Free energy of the spin-½ Kitaev–Heisenberg model on the square–octagon lattice at T = 6

The infinite square–octagon lattice has sites A, B, C and D in each cell (x,y). With a bare letter meaning cell 0, the bonds of type 1 are the translates of A–B and C–D; those of type 2 are the translates of A–C and B–D; those of type 3 are the translates of A–D(0,−1) and B–C(−1,0). Each site has Pauli matrices X, Y, Z, and H is the sum of 3 XᵢXⱼ + YᵢYⱼ + ZᵢZⱼ over bonds of type 1, XᵢXⱼ + 3 YᵢYⱼ + ZᵢZⱼ over bonds of type 2 and XᵢXⱼ + YᵢYⱼ + 3 ZᵢZⱼ over bonds of type 3. Bound f = −T ln tr e^(−H/T) per site.

Bounds are rounded outwards (lower ones down, upper ones up). Gaps and their scale Δ come from the printed numbers, and Δ is rounded up.

Cover the lattice with copies of a tile of N sites. The product of their Gibbs states gives Nf ≤ −T ln tr e^(−H_tile/T) + ⟨cut bonds⟩ (Gibbs–Bogoliubov). For a lower bound, put bonds related by H's symmetries in one class, and divide each coupling in the tile by the share of its class that the tiles keep. H is then the mean of that tiling's symmetric images, and as f is concave in H, Nf is at least the scaled tile's free energy.

The tile 1 = A, 2 = B, 3 = C, 4 = D has these levels.
even number of ↓: −2 − 2√33, −4 (×2), 0 (×2), 4, 8, −2 + 2√33
odd number of ↓: −8 (×2), −4 (×2), 4 (×2), 8 (×2)
The trace is e^(2.2482) + 2e^(4/3) + 4e^(2/3) + 2 + 3e^(−2/3) + 3e^(−4/3) + e^(−1.58) ≈ 29.386, and the cut bonds average zero, so f ≤ −5.0707. It lacks a class of bond, and so gives no lower bound.

These are the bounds from the most compact tiles found, with times that leave out that search.
N | bonds kept | f ≥ | f ≤ | time
4 | 4 of 6 | – | −5.0707 | 0.01 s
8 | 9 of 12 | −6.3425 | −5.1593 | 0.04 s

Now order the sites by y, then x, then letter. Give each a shield, a few earlier sites, and let h be its bonds to earlier sites. By strong subadditivity, f is at least the mean over sites of ⟨h⟩ − T[S(site and shield) − S(shield)]. Each term alone is at least −T ln λmax(R), where R is e^(−h/T) traced over the site.
A has the earlier neighbour D(0,−1), and R = 2.348. Its shield then grows by C(−1,0), D(1,−1), D(−1,0).
B has the earlier neighbours A, C(−1,0), and R has eigenvalues 2.203, 2.801 (×2), 3.074. Its shield then grows by D(1,−1), D(−1,0).
C has the earlier neighbour A, and R = 2.348. Its shield then grows by B, D(1,−1), D(2,−1).
D has the earlier neighbours C, B, and R has eigenvalues 2.203, 2.801 (×2), 3.074. Its shield then grows by D(−1,0), D(−2,0).
So −(3/2) ln(2.348 × 3.074 × 2.348 × 3.074) gives f ≥ −5.93. The Markov entropy decomposition instead minimizes that mean over density matrices that agree wherever their images under H's symmetries overlap, with shields grown to k sites. Its gap to the best tiling's f ≤ −5.1593 is given relative to Δ = 1.39, the most that the best lower bound lets f lie below −T ln 2.
k | unknown averages | f ≥ | gap/Δ | time
1 | 10 | −5.6674 | 37% | 0.1 s
2 | 13 | −5.5737 | 30% | 0.1 s
3 | 111 | −5.5600 | 29% | 0.2 s
4 | 443 | −5.5411 | 27% | 0.9 s

These are some uncertified averages in the density matrices that attain those bounds, with a dash where none of them holds the sites.
average | k = 1 | k = 2 | k = 4
⟨XX⟩ on A, B | −0.451 | −0.443 | −0.435
⟨YY⟩ on A, B | −0.320 | −0.252 | −0.243
⟨ZZ⟩ on A, B | −0.290 | −0.243 | −0.222
⟨XX⟩ on A, D(0,−1) | −0.286 | −0.228 | −0.220
⟨ZZ⟩ on A, D(0,−1) | −0.456 | −0.470 | −0.440
⟨XX⟩ on A, C(−1,0) | 0.277 | 0.089 | 0.069
⟨XX⟩ on D(0,−1), C(−1,0) | – | −0.156 | −0.013
⟨XX⟩ on C, B | 0.322 | 0.135 | 0.132

For comparison, the high-temperature series −T ln 2 − (33/4)T⁻¹ − (9/2)T⁻² + (453/8)T⁻³ is no bound. It is set beside the bounds on f here.
T | k = 3 ≥ | tiles ≤ | series
24 | −16.986 | −16.897 | −16.983
12 | −9.025 | −8.839 | −9.004
6 | −5.560 | −5.159 | −5.397
3 | −4.572 | −3.788 | −3.232
3/2 | −4.561 | −3.477 | 8.238